The first heavy-hole miniband of a Ge/SiGe superlattice with three layers in 7.6 nm

At zero in-plane momentum, a heavy hole's envelope u(z) has H = −(d/dz) p (d/dz) + V, with p = (38.1/m) meV nm² for a relative mass m. These model layers repeat without end:

layer | material | d (nm) | V (meV) | m
1 | Si0.3Ge0.7 | 0.8 | 210 | 0.22
2 | Ge | 6 | 0 | 0.2
3 | Si0.15Ge0.85 | 0.8 | 100 | 0.21

Enclose miniband 1 for all Bloch vectors, in meV.

All bounds are rounded outwards (lower ones down, upper ones up). Widths, gaps and percentages come from the printed bounds.

A free (Neumann) cut lets u jump, so it can only lower the levels. A hard (Dirichlet) one forces u = 0, and can only raise them. Neither leaves any dependence on the Bloch vector. Cutting all three interfaces leaves boxes with levels V + p(jπ/d)², from j = 0 if free and j = 1 if hard. Here p ≈ 173.2, 190.5, 181.43 and pπ²/d² ≈ 2671, 52.2, 2798. Rounded outwards, the free levels start 0, 52 and the hard ones 53, 209.

Each level is certified by a count. A layer's solution with end values u and w gives ⟨H − E⟩ = a(u² + w²) − 2buw, where q = √(|E − V|/p), a = pq cot qd and b = pq/sin qd (hyperbolic if E < V). Adding these forms gives an exact Schur complement, a cyclic matrix in which neighbouring interfaces couple by −b (the last by +b if u is antiperiodic). So the levels below E number Σ ⌊qd/π⌋, over layers with E > V, plus that matrix's negative pivots (Wittrick–Williams).

By Floquet theory the bottom of miniband 1 is the first periodic level. At E = 20.1, with p and q unrounded in the later columns:

layer | E − V | q | qd | a | b
1 | −189.9 | 1.0472 | 0.838 | 264.90 | 193.09
2 | 20.1 | 0.3248 | 1.949 | −24.58 | 66.58
3 | −79.9 | 0.6636 | 0.531 | 247.70 | 216.47

From the interface before layer 1, the diagonal is 512.60, 240.32, 223.12 and the corner entry −216.47. These rounded entries have pivots 513, 168, 0.79, of the same signs as the exact ones, so the count is 0 + 0 = 0 and the bottom is above 20.1.

The top of miniband 1 is the first antiperiodic level. At E = 33.7:

layer | E − V | q | qd | a | b
1 | −176.3 | 1.0090 | 0.807 | 261.57 | 194.64
2 | 33.7 | 0.4206 | 2.524 | −112.71 | 138.29
3 | −66.3 | 0.6045 | 0.484 | 244.20 | 218.18

From the interface before layer 1, the diagonal is 505.77, 148.86, 131.49 and the corner entry 218.18. These rounded entries have pivots 506, 74.0, −2.5, of the same signs as the exact ones, so the count is 0 + 1 = 1 and the top is below 33.7.

Bisecting on the same count gives the levels for each choice of cut:

cut at | bottom ≥ | top ≤ | excess over the last row's width | time
every interface | 0 | 53 | 293% | –
middle of layer 1 only | 19.2 | 34.1 | 11% | 61 ms on average
middle of layer 2 only | 20.0 | 81.5 | 357% | –
middle of layer 3 only | 15.9 | 35.5 | 46% | –
no cut | 20.15 | 33.62 | – | 42 ms

The free cut in layer 1 loses about 0.95 at the bottom. Adding γu² just after it and subtracting γu² just before it changes nothing in the uncut crystal, but makes the bound 19.92 at γ = 18, 20.15 at γ = 36 and 18.99 at γ = 73 meV nm. These γ are chosen from the uncut crystal's edge state, as about half, once and twice its p(du/dz)/u ≈ 36.3 there.

With no cut, the bottom is also at most 20.16 and the top at least 33.61, so the width lies in [13.45, 13.47]. Miniband 2 starts in [81.97, 81.98], so the gap above lies in [48.35, 48.37].